Grand potential of free fermions on a two-dimensional net with coordination 4 and 6 at T = 1/2

The infinite net has sites A, B, C and D in each cell (r₁,r₂). The bonds are A–A(0,1), A–C, A–C(0,−1), A–D, A–D(0,−1), B–B(0,1), B–C(1,0), B–C(1,−1), B–D, B–D(0,−1), D–D(0,1) and their translates, where a bare letter means cell 0. Spinless fermions hop with the one-particle matrix h, whose elements are −1 on every bond, at zero chemical potential. With Boltzmann's constant 1, bound W = −T ln 2 − Ω, where Ω is the grand potential per site.

Bounds are rounded outwards (lower ones down, upper ones up), and the gaps between them come from the printed numbers.

Over h's eigenvalues ε, Ω = ⟨ε⟩/2 − T⟨ln 2cosh(ε/2T)⟩. So W is the mean of g(x) = (1/2) ln cosh(√x) over the spectrum of x = h². As a sum of T ln(1 + x/ν²) over Matsubara frequencies ν, g has derivatives of alternating sign. The largest absolute row sum of h is 6, so x ≤ 36.

Summing the squares in a row of hᵏ gives the diagonal of h²ᵏ.
At A and B, h²: 6×1² = 6; h⁴: 6² + 8×2² + 10×1² = 78; h⁶: 2×15² + 2×13² + 2×11² + 10² + 5×6² + 2×5² + 5×4² + 8×3² + 2×2² + 8×1² = 1528.
At C, h²: 4×1² = 4; h⁴: 4² + 4×2² + 12×1² = 44; h⁶: 4×11² + 13×4² + 4×3² + 6×2² + 8×1² = 760; h⁸: 44² + 2×36² + 4×31² + 2×30² + 4×25² + 4×24² + 4×12² + 6×10² + 4×9² + 4×8² + 2×6² + 4×4² + 8×3² + 2×2² + 8×1² = 16956.
At D, h²: 6×1² = 6; h⁴: 6² + 12×2² + 6×1² = 90; h⁶: 6×15² + 12² + 6×6² + 6×4² + 8×3² + 4×2² + 6×1² = 1900; h⁸: 90² + 2×60² + 4×56² + 4×45² + 2×36² + 2×34² + 4×25² + 4×15² + 6×12² + 4×10² + 4×9² + 2×6² + 8×4² + 8×3² + 6×1² = 46114.

For k = 0, 1, …, the moments mₖ = ⟨xᵏ⟩ begin 1, 11/2, 145/2, 1429, 67601/2, 866173, 23122985, 633017702. The means of (36 − x)xᵏ begin 61/2, 251/2, 1181, 35287/2, 350645, 8059243.

A Gauss, Radau or Lobatto rule replaces the spectrum by a few weighted nodes with the same moments up to order K, fixing none, one or both ends of x's range as nodes. The others are the roots of a polynomial that is orthogonal under the weight which vanishes at those ends. The rule integrates a Hermite interpolant of g, whose remainder has one sign, so rules with a node at 0 give lower bounds and the others upper bounds.
K = 1: Lobatto gives (61/72) g(0) + (11/72) g(36), so W ≥ 0.405.
   Gauss gives g(11/2), so W ≤ 0.831.
K = 2: Radau gives (169/290) g(0) + (121/290) g(145/11), so W ≥ 0.612.
   Radau gives 0.9566 g(251/61) + (169/3890) g(36) ≈ 0.6469 + 0.1153, so W ≤ 0.763.
K = 3: Lobatto gives 0.47677 g(0) + 0.50156 g(2362/251) + 0.021670 g(36) ≈ 0 + 0.596 + 0.057, so W ≥ 0.653.
   Gauss, from the roots of 13x² − 317x + 801, gives 0.8587 g(2.863) + 0.14133 g(21.522) ≈ 0.4432 + 0.2789, so W ≤ 0.723.
K = 4: Radau, from the roots of 10413x² − 329201x + 1633981, gives 0.35393 g(0) + 0.56743 g(6.166) + 0.078635 g(25.45) ≈ 0 + 0.5098 + 0.1711, so W ≥ 0.680.
   Radau, from the roots of 81081x² − 1559645x + 3277993, gives 0.8000 g(2.402) + 0.18890 g(16.834) + 0.01108 g(36) ≈ 0.3603 + 0.3221 + 0.0294, so W ≤ 0.712.
K = 5: Lobatto, from the roots of x² − 28.2721x + 125.465, gives 0.3231 g(0) + 0.57797 g(5.5127) + 0.09412 g(22.76) + 0.004771 g(36) ≈ 0 + 0.4808 + 0.1919 + 0.0127, so W ≥ 0.685.
   Gauss, from the roots of 1156636x³ − 43943107x² + 361374947x − 454519795, gives 0.6330 g(1.531) + 0.3076 g(9.527) + 0.05941 g(26.93) ≈ 0.198 + 0.368 + 0.134, so W ≤ 0.700.

Gaps are relative to the last row's midpoint, W ≈ 0.693, and some odd K are skipped.
K | W ≥ | W ≤ | gap/W
6 | 0.6893 | 0.6969 | 1.1%
7 | 0.6904 | 0.6943 | 0.56%
8 | 0.6916 | 0.6937 | 0.30%
10 | 0.69231 | 0.69285 | 0.078%
12 | 0.69247 | 0.69263 | 0.023%
14 | 0.692522 | 0.692566 | 0.0063%
16 | 0.692536 | 0.692550 | 0.0020%
18 | 0.6925398 | 0.6925437 | 0.00056%
20 | 0.6925409 | 0.6925422 | 0.00019%
These rules and 20 exact moments took 0.3 s. The high-temperature series begins 11/8 − 145/48 + 1429/90 − 1149217/10080 ≈ −99.78, with growing terms. At K = 8, knowing only x ≤ 72 gives W ≤ 0.6940, and having no ceiling W ≤ 0.6943, which multiply the gap by 1.1 and 1.3.

Now reverse the hopping's sign on the A–A(0,1) and A–C(0,−1) bonds.
At A, h²: 6×1² = 6; h⁴: 6² + 2² + 10×1² = 50; h⁶: 4×9² + 2×7² + 2×3² + 6×2² + 16×1² = 480.
At B, h²: 6×1² = 6; h⁴: 6² + 7×2² + 10×1² = 74; h⁶: 2×15² + 2×13² + 10² + 2×9² + 2×6² + 2×5² + 2×3² + 5×2² + 14×1² = 1224.
At C, h²: 4×1² = 4; h⁴: 4² + 2² + 12×1² = 32; h⁶: 2×9² + 2×7² + 4×4² + 2×3² + 6×2² + 10×1² = 376.
At D, h²: 6×1² = 6; h⁴: 6² + 7×2² + 6×1² = 70; h⁶: 2×15² + 2×11² + 2×9² + 8² + 2×6² + 5×4² + 2×3² + 4×2² + 12×1² = 1116.
The moments become 1, 11/2, 113/2, 799, 27185/2, 255913, …, first differing at m₂. With the same K for both models, it takes K = 4 to prove that this lowers Ω, by W ≥ 0.721 against the old bound, W ≤ 0.712.